Delsarte–Yudin bounds for 52 particles on the sphere S⁴ with the exponential repulsion exp(−4r)

N = 52 classical particles lie on the unit sphere in ℝ⁵, and r is the chord between two. The energy E sums exp(−4r) over all 1326 pairs, and E₀ is its minimum.

Bounds are rounded outwards (lower ones down, upper ones up). Gaps come from the printed bounds, and shares of the gap are rounded so that they add up.

Write exp(−4r) as f(t), with t = x·y = 1 − r²/2. The zonal polynomials of S⁴ are P₁ = t, P₂ = (5t² − 1)/4, P₃ = (7t³ − 3t)/4, P₄ = (21t⁴ − 14t² + 1)/8, P₅ = (33t⁵ − 30t³ + 5t)/8, P₆ = (429t⁶ − 495t⁴ + 135t² − 5)/64, P₇ = (715t⁷ − 1001t⁵ + 385t³ − 35t)/64, … By the addition theorem, each structure factor S_k = 1 + (1/26) Σ_pairs P_k(t) is a sum of squares. For h = Σ c_k P_k,
E = 1352 c₀ − 26 h(1) + Σ_pairs (f − h) + 26 Σ_(k≥1) c_k S_k,
so E₀ ≥ 1352 c₀ − 26 h(1) if h ≤ f and c₁, c₂, … ≥ 0.

Where should h touch f? The uniform moments are ⟨t^j⟩ = 0, 1/5, 0, 3/35, 0, 1/21, 0, … If S₁ to S_m vanished, a particle's 51 partners would have Σ t^j = 52⟨t^j⟩ − 1 = −1, 47/5, −1, 121/35, −1, 31/21, −1, … up to j = m. Rule m, the Gauss or Radau quadrature for these sums, puts w partners at each root t of a polynomial. As f's derivatives are nonnegative, its Hermite interpolant there is an h ≤ f. Each has c_k ≥ 0, and proves E₀ ≥ 26 Σ w f. The last column is the rule's own 1 + Σ w P_(m+1)(t), which no real configuration can make negative. All entries are calculated from the unrounded t and w.
m | polynomial | t (w) | f(t) | lower bound | S_(m+1)
1 | 51t + 1 | −0.020 (51) | 0.003306 | 4.38 | −12
2 | (t + 1)(125t − 21) | −1 (8.19), 0.168 (42.81) | 0.0003355, 0.005743 | 6.46 | −12
3 | 115t² + 10t − 21 | −0.473 (24.08), 0.386 (26.92) | 0.001043, 0.01189 | 8.97 | −4.3
4 | (t + 1)(147t² − 22t − 21) | −1 (2.25), −0.310 (27.49), 0.460 (21.26) | 0.0003355, 0.001540, 0.01566 | 9.779 | −3.7
5 | 112t³ + 35t² − 38t − 5 | −0.704 (9.26), −0.123 (25.04), 0.515 (16.71) | 0.0006206, 0.002491, 0.01945 | 10.218 | −0.24
6 | (t + 1)(231t³ + 63t² − 77t − 9) | −1 (0.21), −0.679 (9.71), −0.111 (24.59), 0.517 (16.49) | 0.0003355, 0.0006555, 0.002574, 0.01964 | 10.232 | 3.4
At m = 7, 21t⁴ + 210t³ + 56t² − 70t − 9 has a root outside (−1, 1). Rule 6 has S₈ = 3.0, S₉ = −1.6, S₁₀ = 0.47, S₁₁ = 1.4, S₁₂ = 1.2.

For an explicit h of degree 6, round the nodes to −1, −0.7, −0.7, −0.1, −0.1, 0.5, 0.5 (doubled where h is tangent). Calculated unrounded and shown to 6 decimals, f's divided differences are
order 0: 0.000335, 0.000626, 0.000626, 0.002651, 0.002651, 0.018316, 0.018316
order 1: 0.00097, 0.001359, 0.003374, 0.007148, 0.026108, 0.073263
order 2: 0.001297, 0.003359, 0.006291, 0.0316, 0.07859
order 3: 0.00229, 0.004887, 0.021091, 0.078317
order 4: 0.002885, 0.013504, 0.047688
order 5: 0.007079, 0.028487
order 6: 0.014272
h = 0.000335 + 0.00097(t + 1) + 0.001297(t + 1)(t + 0.7) + 0.00229(t + 1)(t + 0.7)² + 0.002885(t + 1)(t + 0.7)²(t + 0.1) + 0.007079(t + 1)(t + 0.7)²(t + 0.1)² + 0.014272(t + 1)(t + 0.7)²(t + 0.1)²(t − 0.5)
= 0.003476 + 0.009526t + 0.014557t² + 0.022098t³ + 0.036704t⁴ + 0.03705t⁵ + 0.014272t⁶
= 0.010213 + 0.027818 P₁ + 0.036411 P₂ + 0.031874 P₃ + 0.020256 P₄ + 0.008982 P₅ + 0.002129 P₆.
Here f − h = (t + 1)(t + 0.7)²(t + 0.1)²(t − 0.5)² f⁽⁷⁾(ξ)/5040 ≥ 0, h(1) = 0.137683 and E₀ ≥ 10.22.

Rule 6 violates S₉ ≥ 0. Linear programs go further, with h ≤ f proved in interval arithmetic.
degree | k > 6 held at S_k ≈ 0 | nearest shells t (w) with w ≥ 0.01, uncertified | lower bound | next S_k ≤ −0.002 (k ≤ 22) | seconds
9 | 9 | −0.466 (7.38), −0.071 (21.85), 0.522 (16.02) | 10.2540 | S₁₀ = −0.32 | 0.06
10 | 9, 10 | −0.401 (7.84), −0.06 (20.53), 0.523 (15.96) | 10.2552 | – | 0.07

The best of 1000 numerical descents has, numerically, 6 kinds of site (16 + 16 + 8 + 4 + 4 + 4), with t from −0.958 to 0.660. Its verified energy gives 10.2552 ≤ E₀ ≤ 10.3421. Random positions average 16.430, so the correlation energy (the amount that the upper bound saves) is 6.088. Relative to the correlation energy, the gap is 98% at degree 1, 64% at 2, 23% at 3, 9.2% at 4, 2.0% at 5, 1.8% at 6, 1.4% at 9 and 1.4% at 10.

Of the remaining gap of 0.0869, Σ (f − h) supplies 68.2% (all shares are uncertified, and from unrounded values). Here the trial's pairs are assigned to the relaxed optimum's nearest shell in t:
r | partners, relaxed | partners, trial | share of gap
0.977 | 16.0 | 16.23 | 47.5%
1.456 | 20.5 | 18.62 | 12.0%
1.674 | 7.84 | 9.46 | 1.9%
1.869 | 6.67 | 6.69 | 6.8%
The S_k supply 31.8%. Forbidding P_k at degree 10 adds the last column to the relative gap. A 0 means zero within the solvers' tolerance.
k | c_k | relaxed S_k | trial S_k | share of gap | loss
1 | 0.0273 | 0 | 0 | 0% | 150%
2 | 0.0350 | 0 | 0.0039 | 4.1% | 87%
3 | 0.0302 | 0 | 0.00084 | 0.8% | 52%
4 | 0.0175 | 0 | 0.023 | 12.1% | 20%
5 | 0.00709 | 0 | 0.0029 | 0.6% | 6.4%
6 | 0 | 0.20 | 0.60 | 0% | 0
7 | 0 | 3.3 | 3.0 | 0% | 0
8 | 0 | 2.0 | 1.5 | 0% | 0
9 | 0.00124 | 0 | 0.20 | 7.6% | 0.38%
10 | 0.000272 | 0 | 0.81 | 6.6% | 0.019%

No slack term can exceed the gap, so a ground state has every r ≥ 0.42 (by interval bounds on the last f − h; the trial's least is 0.825) and S₁ ≤ 0.0869/(26c₁) ≤ 0.13, or |Σx| ≤ 2.6.